Is there a gap in a qutrit chain with the moves 01 ↔ 10 and 11 ↔ 20?

Each site of an infinite chain has the states |0⟩, |1⟩, |2⟩, and H = Σhᵢ, where hᵢ acts on 2 consecutive sites as P₁ + 2P₂ + P₃, with orthogonal projectors on
P₁: |01⟩ − 2|10⟩
P₂: 2|11⟩ − 3|20⟩
P₃: the span of |02⟩, |21⟩, |22⟩
Bound Δ, the infimum of the positive spectrum over all finite defects and domain walls between zero-energy states.

All bounds are rounded outwards (lower ones down, upper ones up). The percentage width comes from the printed bounds, as does the percentage after “at least”, which is rounded down.

The moves conserve the count N(1) + 2N(2). Up to period 3, the repeating pattern on which no term acts is 0.

Upper bounds. H maps a finite defect in such patterns only to other shapes and positions of it, and any positive level among these is at least Δ (z is the Bloch phase per step, tried at ±1). A search of hundreds of defects for low levels gave this example:
- …000 1 000… only hops, in steps of 1. On it 5H = 5 − 2z − 2z⁻¹. At z = 1 this is 1/5.

On 3 sites, h₁+h₂ splits the strings on which it acts into connected classes:
001 010 100: [[1,−2,0], [−2,5,−2], [0,−2,4]]/5, eigenvalues 0, 3/5, 7/5
002 (and 3 more with this spectrum): 1
011 020 101 110 200: [[53,−60,−26,0,0], [−60,155,0,0,0], [−26,0,65,−26,0], [0,0,−26,92,−60], [0,0,0,−60,90]]/65, characteristic polynomial 4225x⁵ − 29575x⁴ + 71149x³ − 68445x² + 24014x − 2304, eigenvalues 0.152, 0.448, 1.19, 2.38, …
012 102: [[1,−2], [−2,9]]/5, characteristic polynomial 5x² − 10x + 1, eigenvalues (5 − 2√5)/5, (5 + 2√5)/5
021 (and 3 more with this spectrum): 2
111 120 201 210: [[80,−60,−60,0], [−60,90,0,0], [−60,0,103,−26], [0,0,−26,117]]/65, characteristic polynomial 845x⁴ − 5070x³ + 9755x² − 6094x + 144, eigenvalues 0.0246, 1.32, 1.92, 2.73
112 202: [[8,−12], [−12,31]]/13, characteristic polynomial 13x² − 39x + 8, eigenvalues (39 − √1105)/26, (39 + √1105)/26
211 220: [[21,−12], [−12,31]]/13, eigenvalues 1, 3

A short certificate, checked exactly, is M = 0.37{h₁,h₂} + 0.44{h₂,h₃} + 0.19{h₃,h₄} + 0.66{h₁,h₃} + 0.34{h₂,h₄} + {h₁,h₄} + ΣᵢΣ_P aᵢ(P) g(P) Pᵢ ≥ 0, where h = Σg(P) P:
projector | g | a₁, a₂, a₃, a₄ | g − Σa
P₁ | 1 | 0.13, 0.39, 0.31, 0.04 | 0.13
P₂ | 2 | 0.3, 0.7, 0.61, 0.26 | 0.13
P₃ | 1 | 0.03, 0.44, 0.31, 0.09 | 0.13
The anticommutators have total weight 1 at each distance up to 3, as in H², and farther terms commute and have products ≥ 0. So the translates of M add up to at most H² − 0.13H, and Δ ≥ 0.13.

Lower bounds. Let εₘ be the least nonzero level of m consecutive terms with open ends. Terms more than 1 apart commute, so their products are ≥ 0, and ‖h‖ ≤ 2. Squaring the block and adding its translates, as Knabe did, then gives Δ ≥ (mεₘ − 2)/(m − 1), which no length below makes positive. More flexibly, a semidefinite program makes Σᵢⱼhᵢhⱼ/(m − |i − j|) − γΣhᵢ/m + Y⊗1 − 1⊗Y ≥ 0 on the block, where Y acts on the excited states of m − 1 terms, within each class of strings that they connect. Over all translates Y cancels and only distant products are missing, so H² ≥ γH and Δ ≥ γ.
m | largest matrix | εₘ ≥ | in the class of | unknowns in Y | γ | seconds
2 | 5 | 0.0245 | 111 | 5 | fails (≈ −0.97) | 0.03
3 | 12 | 0.0955 | 1111 | 45 | 0.0346 | 0.2
4 | 30 | 0.1110 | 00012 | 253 | 0.199999 | 0.4
5 | 76 | 0.1111 | 000012 | – | not run | 0.1
6 | 196 | 0.1111 | 0000012 | – | not run | 0.3

What mattered at m = 4. Each version of that inequality is limited by a worst block state (uncertified), whose products at distance 0, 1, … add up to about the best γ, in units of its energy. With Y = 0 it has 1, 8, 60, 31% of its energy on successive terms, whereas Y forces equal shares.
version | % of its energy in the leading parts of h | products by distance | γ
Y = 0 | P₃: 55, P₂: 34, P₁: 11 | 1.341, −1.572, 0.0001, ≈0 | none
no products beyond distance 1 | P₃: 56, P₂: 24, P₁: 20 | 1.239, −1.461 | none
full | P₁: 100 | 1.000, −0.800, ≈0, ≈0 | 0.199999

So 0.199999 ≤ Δ ≤ 1/5, a width of under 0.001% of the upper bound. The level ε₆ ≤ 0.1112, with ≈0, ≈0, <1, 3, 53, 44% of its energy on successive terms, lies at least 44% below Δ: the ends put it inside the bulk gap.